Sturmian bounds for Li₃H₃¹¹⁺ as a piece of the face-centred cubic lattice

Nuclei 1–6, of charges 3, 1, 3, 1, 1, 3, are fixed at (0,1,0), (0,1,2), (0,2,1), (1,0,0), (1,1,1) and (2,2,1), in units of 0.8/√2. An electron in ℝ³, at distances r₁, …, r₆ from them, has H = −½Δ − 3/r₁ − 1/r₂ − 3/r₃ − 1/r₄ − 1/r₅ − 3/r₆ in atomic units. We enclose its ground energy E.

Bounds are rounded outwards (lower ones down, upper ones up), and the ratios Mv/v up for E's lower bound and down for its upper one. Gaps and percentages of −E come from the printed bounds.

The point group is C₁, and no two sites are equivalent. The table gives the distances Rᵢⱼ, the potential of the other charges Zⱼ, and ⟨H⟩ (rounded up) in each nucleus's own 1s orbital. Distances, overlaps and matrices are shown rounded, but used unrounded.
site | to 1 | to 2 | to 3 | to 4 | to 5 | to 6 | Σ Zⱼ/Rᵢⱼ | 1s energy
1 | 0 | 1.13 | 0.8 | 0.8 | 0.8 | 1.39 | 9.30 | −13.6
2 | 1.13 | 0 | 0.8 | 1.39 | 0.8 | 1.39 | 10.5 | −8.20
3 | 0.8 | 0.8 | 0 | 1.39 | 0.8 | 1.13 | 9.62 | −13.9
4 | 0.8 | 1.39 | 1.39 | 0 | 0.8 | 1.39 | 10.1 | −7.98
5 | 0.8 | 0.8 | 0.8 | 0.8 | 0 | 0.8 | 13.8 | −9.25
6 | 1.39 | 1.39 | 1.13 | 1.39 | 0.8 | 0 | 7.51 | −11.9
Site 3 gives E ≤ −13.9, and merging all 12 units of charge gives E ≥ −72.

In the inner product of −½Δ + k²/2, k/rᵢ = Σₙ Pᵢₙ/n, where Pᵢₙ projects on the n² Sturmians of shell n about site i (hydrogen orbitals, all with exponent k). So H ≥ −k²/2 exactly when K = Σ ZᵢPᵢₙ/n is at most k (Birman–Schwinger). Past shell N, replacing 1/n by 1/(N+1) raises K and gives a lower bound on E, while replacing it by 0 gives an upper bound. As Σₙ Pᵢₙ = 1, either leaves a finite matrix.

For N = 1, K ≤ 6 + ½Σ ZᵢPᵢ₁, and that sum's nonzero eigenvalues are those of Mᵢⱼ = S(Rᵢⱼ)Zⱼ, with the overlap S(R) = (1+kR)e^(−kR). For a positive v, the top one lies between the least and greatest (Mv)ᵢ/vᵢ (Collatz–Wielandt). At k = 7.6, S(0.8) = 0.016, S(1.13) = 0.0018 and the rest are under 0.0005. Here are M and a v:
M | 1 | 2 | 3 | 4 | 5 | 6 | v | Mv/v
1 | 3 | 0.002 | 0.049 | 0.016 | 0.016 | 0.001 | 1 | 3.084
2 | 0.005 | 1 | 0.049 | <0.001 | 0.016 | 0.001 | 1 | 1.072
3 | 0.049 | 0.016 | 3 | <0.001 | 0.016 | 0.005 | 1 | 3.087
4 | 0.049 | <0.001 | 0.001 | 1 | 0.016 | 0.001 | 1 | 1.067
5 | 0.049 | 0.016 | 0.049 | 0.016 | 1 | 0.049 | 1 | 1.179
6 | 0.001 | <0.001 | 0.005 | <0.001 | 0.016 | 3 | 1 | 3.024
So K ≤ 6 + 3.087/2 ≤ 7.6, and E ≥ −28.88.
For the upper bound, K ≥ Σ ZᵢPᵢ₁. At k = 3.8, S(0.8) = 0.193, S(1.13) = 0.072 and S(1.39) = 0.032. Here are M and a v:
M | 1 | 2 | 3 | 4 | 5 | 6 | v | Mv/v
1 | 3 | 0.072 | 0.580 | 0.193 | 0.193 | 0.097 | 14 | 3.868
2 | 0.216 | 1 | 0.580 | 0.032 | 0.193 | 0.097 | 5 | 3.834
3 | 0.580 | 0.193 | 3 | 0.032 | 0.193 | 0.216 | 15 | 3.832
4 | 0.580 | 0.032 | 0.097 | 1 | 0.193 | 0.097 | 4 | 4.014
5 | 0.580 | 0.193 | 0.580 | 0.193 | 1 | 0.580 | 8 | 3.898
6 | 0.097 | 0.032 | 0.216 | 0.032 | 0.193 | 3 | 8 | 3.804
So K reaches 3.804 ≥ 3.8, and E ≤ −7.22.

More shells, with k tuned, give these bounds in interval arithmetic.
N | functions | tail 12/(N+1) | lower | upper | gap/(−E) | time
1 | 6 | 6 | −28.4 | −7.3 | 138% | 20 ms
2 | 30 | 4 | −18.9 | −10.4 | 56% | 20 ms
3 | 84 | 3 | −16.4 | −13.0 | 22% | 30 ms
4 | 180 | 12/5 | −15.7 | −14.4 | 8.5% | 40 ms
6 | 546 | 12/7 | −15.42 | −15.11 | 2.0% | 0.2 s
8 | 1224 | 4/3 | −15.35 | −15.21 | 0.92% | 1.3 s
9 | 1710 | 6/5 | −15.334 | −15.235 | 0.65% | 2.6 s
From N = 6 to 9 the gap falls like N^−2.8. The upper bound passes site 3's −13.9 by N = 4. An uncertified Ritz calculation in 321 Gaussians gives −15.297.

A cut only misprices the weight beyond it. Here, uncertified, are the N = 9 trial state's weights ⟨Pᵢₙ⟩ in percent, the Gaussians' ⟨1/rᵢ⟩ = −∂E/∂Zᵢ, and the same derivative of the N = 2 lower bound.
site | n=1 | 2 | 3 | 4 | 5 | 6 | n>6 | ⟨1/rᵢ⟩ | at N=2
1 | 30.7 | 29.6 | 24.9 | 10.1 | 1.5 | 1.1 | 2.1 | 2.05 | 3.64
2 | 2.7 | 16.2 | 37.7 | 30.1 | 6.1 | 2.1 | 5.1 | 1.16 | 1.87
3 | 39.5 | 31.4 | 19.5 | 5.8 | 1.5 | 0.8 | 1.5 | 2.29 | 3.72
4 | 1.4 | 9.7 | 27.4 | 32.2 | 16.2 | 5.0 | 8.1 | 1.00 | 1.85
5 | 12.7 | 34.6 | 35.1 | 10.7 | 2.2 | 1.5 | 3.2 | 1.60 | 1.97
6 | 3.1 | 7.6 | 20.5 | 32.4 | 22.2 | 5.7 | 8.5 | 0.996 | 1.94
So ⟨−½Δ⟩ ≈ −15.30 + 3×2.05 + 1.16 + 3×2.29 + 1.00 + 1.60 + 3×0.996 ≈ 4.5. Cutting only some sites from 6 shells to 2 drops the lower bound from −15.42 to −16.62 for {6} (7.9% of −E), −15.72 for {1} (2.0%), −15.72 for {4} (2.0%), −15.64 for {3} (1.4%), −15.62 for {2} (1.3%) and −15.52 for {5} (0.66%).

Changing the charge of {5}, at N = 6:
charge | E
0.25 | [−14.27, −13.95]
0.5 | [−14.64, −14.33]
0.75 | [−15.02, −14.71]
1 | [−15.42, −15.11]
1.25 | [−15.82, −15.52]
1.5 | [−16.24, −15.95]
E is concave in it, with slope −⟨1/r₅⟩. So the chords from 1 to 0.25 and 1.5 prove 1.1 ≤ ⟨1/r₅⟩ ≤ 2.26.